Ground state of 8 logarithmic charges on the interval (0, 1) beside 2 fixed charges

8 classical unit charges move on the interval (0, 1), with the pair energy −ln|x − x′|. Each also has the energy U(x) = −(3/2) ln|x| − 5 ln|x − 1|, from a charge 3/2 fixed at 0 and a charge 5 fixed at 1. Find the lowest energy E₀, and how close small clusters come to it from below.

Bounds are rounded outwards (lower ones down, upper ones up). Gaps come from the printed bounds.

With the order fixed, every term is convex, so the energy lies above its tangent plane and a stationary point is that sector's minimum. Following Stieltjes, let y = Π(x − x_i). The force on x_i from the other mobile charges is y″/(2y′), and must equal U′ = −(3/2)/x − 5/(x − 1). So (x² − x)y″ + (13x − 3)y′ vanishes at all 8 zeros of y, and is a multiple of y. The leading power fixes the factor as 160.

The operator acts as x ↦ 13x − 3, x² ↦ 28x² − 8x, x³ ↦ 45x³ − 15x², x⁴ ↦ 64x⁴ − 24x³, x⁵ ↦ 85x⁵ − 35x⁴, x⁶ ↦ 108x⁶ − 48x⁵, x⁷ ↦ 133x⁷ − 63x⁶, x⁸ ↦ 160x⁸ − 80x⁷. Matching powers from the top, each coefficient is the one before times −80/27, −63/52, −16/25, −35/96, −24/115, −5/44, −8/147, −3/160, so y is proportional to the shifted Jacobi polynomial 444015x⁸ − 1315600x⁷ + 1593900x⁶ − 1020096x⁵ + 371910x⁴ − 77616x³ + 8820x² − 480x + 9, with zeros at 0.037, 0.098, 0.182, 0.284, 0.401, 0.526, 0.654, 0.781.

The energy needs only symmetric functions. The discriminant Π(x_i − x_j)² is 2³⁰·3⁻³⁰·5⁻¹²·7⁷·11⁻⁸·13⁻¹⁰·17⁷·23⁻¹⁰, while |y(0)| = 3⁻¹·5⁻¹·11⁻¹·13⁻¹·23⁻¹ and |y(1)| = 2·3⁻³·5⁻¹·17·23⁻¹. So
E₀ = −20 ln 2 + 31.5 ln 3 + 12.5 ln 5 − 3.5 ln 7 + 5.5 ln 11 + 6.5 ln 13 − 8.5 ln 17 + 11.5 ln 23,
which lies between 75.887096 and 75.887097.

Cluster bounds, for comparison. Averaging over all subsets of m charges, E is 56/(m(m − 1)) times the mean energy of a subset in the weaker field tU, with t = (m − 1)/7. The same equation gives a subset's minimum. The last column is the gap per pair, relative to the unit coupling.
m | t | polynomial | best positions | minimum | factor | lower bound | gap
2 | 1/7 | 54x² − 40x + 3 | 0.085, 0.656 | 2.00462 | 28 | 56.129 | 71%
3 | 2/7 | 846x³ − 940x² + 260x − 13 | 0.064, 0.34, 0.707 | 6.96216 | 28/3 | 64.980 | 39%
4 | 3/7 | 66933x⁴ − 99160x³ + 46230x² − 7360x + 276 | 0.053, 0.223, 0.47, 0.735 | 14.82506 | 14/3 | 69.183 | 24%
5 | 4/7 | 7433802x⁵ − 13766300x⁴ + 8995800x³ − 2488200x² + 271700x − 8151 | 0.047, 0.167, 0.341, 0.545, 0.752 | 25.62909 | 14/5 | 71.761 | 15%
6 | 5/7 | … | 0.043, 0.134, 0.264, 0.423, 0.594, 0.764 | 39.39756 | 28/15 | 73.542 | 8.4%
7 | 6/7 | … | 0.04, 0.113, 0.215, 0.341, 0.482, 0.628, 0.774 | 56.14639 | 4/3 | 74.861 | 3.7%